The equation of state of the Hubbard model on the dimerized chain

Spin-½ electrons move on an infinite one-dimensional lattice with sites A and B in each cell. Each cell's bonds, with the far end's cell offset in brackets, are of two types:
  α (strong): A–B, with t = 1
  β (weak): B–A(1), with t = 0.5
Each site has two bonds.

  H = −Σ_bonds t T_ij + Σ_sites U d_i,

with T_ij = Σ_σ (c†_iσ c_jσ + h.c.), n_i = n_i↑ + n_i↓ and d_i = n_i↑ n_i↓. Here U = 10. Let e(n) be the ground-state energy per site at n electrons per site. What do bounds on it prove about the chemical potential, the charge gap at n = 1/2 and phase separation?

Bounds are rounded outwards (lower ones down, upper ones up), and the lines' intercepts down; a tiny safety margin can shift even round values. Percentages come from the printed numbers.

Lower bounds come from Anderson's argument. In a symmetry-averaged state equivalent terms have equal means, so one cell of H − μ Σ n_i has the same mean as any cluster operator h with the same total coefficient for each type of term. That mean is at least the lowest level of h over all particle numbers. All sites are equivalent. The coefficients are optimized on the sites A0 B0 A1 B1, and then on A0 B0 A1 B1 A2 B2 A3 B3, there with T_ij and S_i·S_j allowed on further pairs (S_i the spin at i), in 10 s a point. Sites are named by position, so B1 is site B of cell 1. Upper bounds are from matrix-product states of bond dimension up to 56. The gap between the two is given relative to the energy that the upper bound gains over uncorrelated sites, filled at random so as to minimize just the on-site terms.

At n = 1/2, with sites numbered from 1 as listed, the coefficients on four sites, at μ = 0, round to
  h = −(T_12 + T_34)/2 − 0.5 T_23 + 4.62(d_1 + d_4)/2 + 15.38(d_2 + d_3)/2 − 0.09(n_1 + n_4)/2 + 0.09(n_2 + n_3)/2.
With 0, 1, 2, … electrons the lowest levels are about 0.00, −0.79, −1.189, −1.08, −0.58, 1.85, 4.31, 11.72, 20.00. The proved minimum gives e ≥ −1.1890/2 = −0.5945.

The table's other lower bounds, including all those on 8 sites, come from separate certificates that are not shown. Unless stated otherwise, what follows uses the better lower bound in each row. Each certificate holds at every density, as a line of slope μ below e(n).
n | lower bound, 4 sites | lower bound, 8 sites | upper bound | uncorrelated sites | gap | the better bound's line
1/6 | −0.2501 | −0.2442 | −0.2405 | 0 | 1.5% | −0.0207 − 1.341n
1/4 | −0.3751 | −0.3527 | −0.3446 | 0 | 2.4% | −0.0717 − 1.124n
1/2 | −0.5945 | −0.5575 | −0.5515 | 0 | 1.1% | −0.439 − 0.237n
3/4 | −0.5036 | −0.4681 | −0.4548 | 0 | 2.9% | −1.0104 + 0.723n
1 | −0.2108 | −0.2065 | −0.2063 | 0 | 0.097% | −5.2005 + 4.994n
7/6 | 1.2553 | 1.2760 | 1.2839 | 1.6667 | 2.1% | −9.2485 + 9.021n
5/4 | 1.9964 | 2.0319 | 2.0452 | 2.5000 | 2.9% | −9.5519 + 9.267n
Exactly, e(0) = 0 and e(2) = 10.

Since e is convex, its slopes on either side of n lie between those of any chords to a lower and a higher density. The best chords give:
  n = 1/6: μ ≥ (−0.2442 − 0)/(1/6) ≥ −1.47 and μ ≤ (−0.3446 + 0.2442)/(1/12) ≤ −1.20
  n = 1/4: μ ≥ (−0.3527 + 0.2405)/(1/12) ≥ −1.35 and μ ≤ (−0.5515 + 0.3527)/0.25 ≤ −0.79
  n = 1/2: μ ≥ (−0.5575 + 0.3446)/0.25 ≥ −0.86 and μ ≤ (−0.4548 + 0.5575)/0.25 ≤ 0.42
  n = 3/4: μ ≥ (−0.4681 + 0.5515)/0.25 ≥ 0.33 and μ ≤ (−0.2063 + 0.4681)/0.25 ≤ 1.05
  n = 1: μ ≥ (−0.2065 + 0.4548)/0.25 ≥ 0.99 and μ ≤ (1.2839 + 0.2065)/(1/6) ≤ 8.95
  n = 7/6: μ ≥ (1.2760 + 0.2063)/(1/6) ≥ 8.89 and μ ≤ (2.0452 − 1.2760)/(1/12) ≤ 9.24
  n = 5/4: μ ≥ (2.0319 − 1.2839)/(1/12) ≥ 8.97 and μ ≤ (10 − 2.0319)/0.75 ≤ 10.63
The charge gap at n = 1/2, the jump of the slope, is at most 0.42 + 0.86 = 1.28. Chords cannot show that it is positive.

If two densities coexist, e is linear between them. That rules out these pairs, and any that enclose them:
  0 and 1/4: mixed with weights 1/3 and 2/3, they have energy at least −0.2352, but e(1/6) ≤ −0.2405;
  1/6 and 1/2: mixed with weights 3/4 and 1/4, they have energy at least −0.3226, but e(1/4) ≤ −0.3446;
  1/4 and 3/4: mixed with weights 1/2 and 1/2, they have energy at least −0.4104, but e(1/2) ≤ −0.5515;
  1/2 and 1: mixed with weights 1/2 and 1/2, they have energy at least −0.3820, but e(3/4) ≤ −0.4548;
  3/4 and 7/6: mixed with weights 2/5 and 3/5, they have energy at least 0.5783, but e(1) ≤ −0.2063;
  1 and 5/4: mixed with weights 1/3 and 2/3, they have energy at least 1.2857, but e(7/6) ≤ 1.2839;
  7/6 and 2: mixed with weights 9/10 and 1/10, they have energy at least 2.1484, but e(5/4) ≤ 2.0452.

At a given μ the density minimizes e − μn. A line a + sn and a trial value Φ of e − μn then require a + (s − μ)n ≤ Φ.
  At μ = 1 the state with n = 1 reaches −1.2063, so n ≥ (−1.2063 + 1.0104)/(0.723 − 1) ≥ 0.70 and n ≤ (−1.2063 + 5.2005)/(4.994 − 1) ≤ 1.01.
  At μ = 3 the state with n = 1 reaches −3.2063, so n ≥ (−3.2063 + 1.0104)/(0.723 − 3) ≥ 0.96 and n ≤ (−3.2063 + 5.2005)/(4.994 − 3) ≤ 1.01.
  At μ = 5 the state with n = 1 reaches −5.2063, so n ≥ (−5.2063 + 1.0104)/(0.723 − 5) ≥ 0.98 and n ≤ (−5.2063 + 9.2485)/(9.021 − 5) ≤ 1.01.
  At μ = 7 the state with n = 1 reaches −7.2063, so n ≥ (−7.2063 + 5.2005)/(4.994 − 7) ≥ 0.99 and n ≤ (−7.2063 + 9.2485)/(9.021 − 7) ≤ 1.02.